Bounds on the magnetization curve of the spin-1/2 Heisenberg antiferromagnet on the bond-decorated hexagonal close-packed lattice, J = (1, 1)

Spins 1/2 sit on the infinite hexagonal close-packed lattice with an extra site on every bond. Its 3D cell has 14 sites (A1, A2, B1 to B6, C1 to C6), and B3(0,1,0) is B3 shifted by (0,1,0) cells. Each cell's 24 bonds form two symmetry classes:
class 1, J₁ = 1: A1–B3, A1–B3(0,1,0), A1–B4, A1–B4(1,1,0), A1–B6, A1–B6(−1,0,0), A2–B1, A2–B1(−1,0,0), A2–B2, A2–B2(1,1,0), A2–B5, A2–B5(0,−1,0) (making sheets)
class 2, J₂ = 1: A1–C1, A1–C2, A1–C3, A1–C4, A1–C5, A1–C6(−1,0,0), A2–C1(0,−1,1), A2–C2, A2–C3(1,0,1), A2–C4(0,−1,0), A2–C5(0,0,1), A2–C6 (making a connected net)
H = Σ J Sᵢ·Sⱼ − h Σ Sᶻᵢ counts each bond once, with ħ = 1. Bound the ground-state energy per site e at every h ≥ 0, and the field h* at which all spins become polarized.

Decimal bounds and ranges are rounded outwards (lower ends down, upper ends up). Gaps and the trial energy's size come from the rounded bounds.

Let c₁, c₂ be the mean of ⟨S·S⟩ over each class, and m that of ⟨Sᶻ⟩, which by site letter is m = (1/7)m(A) + (3/7)m(B) + (3/7)m(C). Then e = (6/7)c₁ + (6/7)c₂ − hm. A piece with total spin T has Tᶻ ≤ T, so any rising line under its levels, plotted against T, is an operator inequality in Tᶻ. Averaged over the piece's symmetry copies, it holds for these means in any state. S₁, S₂, … are a piece's spins as listed, and a sum of spins shares its letter with its quantum number.

The bond A1–B3 has levels −3/4, 1/4 at T = 0, 1, so c₁ ≥ max[−3/4, m(A) + m(B) − 3/4].
The bond A1–C1 likewise gives c₂ ≥ max[−3/4, m(A) + m(C) − 3/4].
(a) On the six-arm star {A1, B3, B4, B6, B3(0,1,0), B6(−1,0,0), B4(1,1,0)}, K = S₂+…+S₇ and T = S₁+K give S₁·K = (1/2)T(T+1) − (1/2)K(K+1) − 3/8. Its lowest level for each T is −1, −3/2, −2, 3/2 at T = 1/2, 3/2, 5/2, 7/2, and Tᶻ averages to m(A) + 6m(B). So
  6c₁ ≥ max[−2, (7/2)m(A) + 21m(B) − 43/4].
(b) The six-arm star {A1, C1, C2, C3, C4, C5, C6(−1,0,0)} has the levels of (a), and Tᶻ averages to m(A) + 6m(C). So
  6c₂ ≥ max[−2, (7/2)m(A) + 21m(C) − 43/4].

Minimizing e under these, with c₁ ≤ 1/4, c₂ ≤ 1/4, |m(A)| ≤ 1/2, |m(B)| ≤ 1/2 and |m(C)| ≤ 1/2, gives a broken line:
h | optimal c₁, c₂ | optimal m(A), m(B), m(C) | e ≥
0 to 7 | −1/3, −1/3 | 0, 5/12, 5/12 | −4/7 − (5/14)h
above 7 | 1/4, 1/4 | 1/2, 1/2, 1/2 | 3/7 − (1/2)h
As e is concave in h, and its slope is at least −1/2, only the corners need proof, each by a positive combination of the inequalities:
  h = 0: e = (6/7)c₁ + (6/7)c₂ ≥ −2/7 − 2/7 = −4/7
  h = 7: e = (1/14)(12c₁ − 7m(A) − 42m(B)) + (1/14)(12c₂ − 7m(A) − 42m(C)) ≥ −43/28 − 43/28 = −43/14

Trial states give upper bounds. In the cone state the spins have azimuth 0° at A1, 0° at A2, 180° at B1, 180° at B2, 180° at B3, 180° at B4, 180° at B5, 180° at B6, 180° at C1, 180° at C2, 180° at C3, 180° at C4, 180° at C5, 180° at C6 in every cell, and one polar angle θ. So e ≤ −(3/7) sin²θ + (3/7) cos²θ − (1/2)h cos θ, which is least at cos θ = (7/24)h, up to 1.
State 1 has A1 and A2 down and the rest up: c₁ = −1/4, c₂ = −1/4 and m = 5/14, so e ≤ −3/7 − (5/14)h.
State 2 has all spins up: c₁ = 1/4, c₂ = 1/4 and m = 1/2, so e ≤ 3/7 − (1/2)h.

The pieces are added one at a time below. Gaps are relative to 0.428, the size of the trial energy at h = 0. The last column is what the inequalities allow once e is at most the trial energy, before that is rounded.
h | e ≥ from bonds | with (a) | with (b) | e ≤ | gap | m over its saturated value
0 | −1.286 | −0.929 | −0.572 | −0.428 (state 1) | 34% | ≤ 0.76
1 | −1.643 | −1.286 | −0.929 | −0.785 (state 1) | 34% | 0.42 to 0.77
2 | −2.000 | −1.643 | −1.286 | −1.142 (state 1) | 34% | 0.57 to 0.78
3 | −2.358 | −2.000 | −1.643 | −1.500 (state 1) | 33% | 0.61 to 0.79
4 | −2.715 | −2.358 | −2.000 | −1.857 (state 1) | 33% | 0.64 to 0.81
5 | −3.072 | −2.715 | −2.358 | −2.214 (state 1) | 34% | 0.65 to 0.86
6 | −3.429 | −3.072 | −2.715 | −2.571 (state 2) | 34% | 0.66 to 1.00

Above h = 7 the lower bound equals the polarized state's energy, so h* ≤ 7. The cone is lower than that state up to h = 24/7. Small tilts εu, with u = 6, 6, −1, −1, −1, −1, −1, −1, −1, −1, −1, −1, −1, −1 on A1, A2, B1, B2, B3, B4, B5, B6, C1, C2, C3, C4, C5, C6, do better. As Σ(uᵢ − uⱼ)² is 588 and 588 by class, they change a cell's energy by ε²/2 times hΣSᵢuᵢ² − ΣJSᵢSⱼ(uᵢ − uⱼ)² = 42h − 294, which is negative for h < 7. So h* = 7 exactly.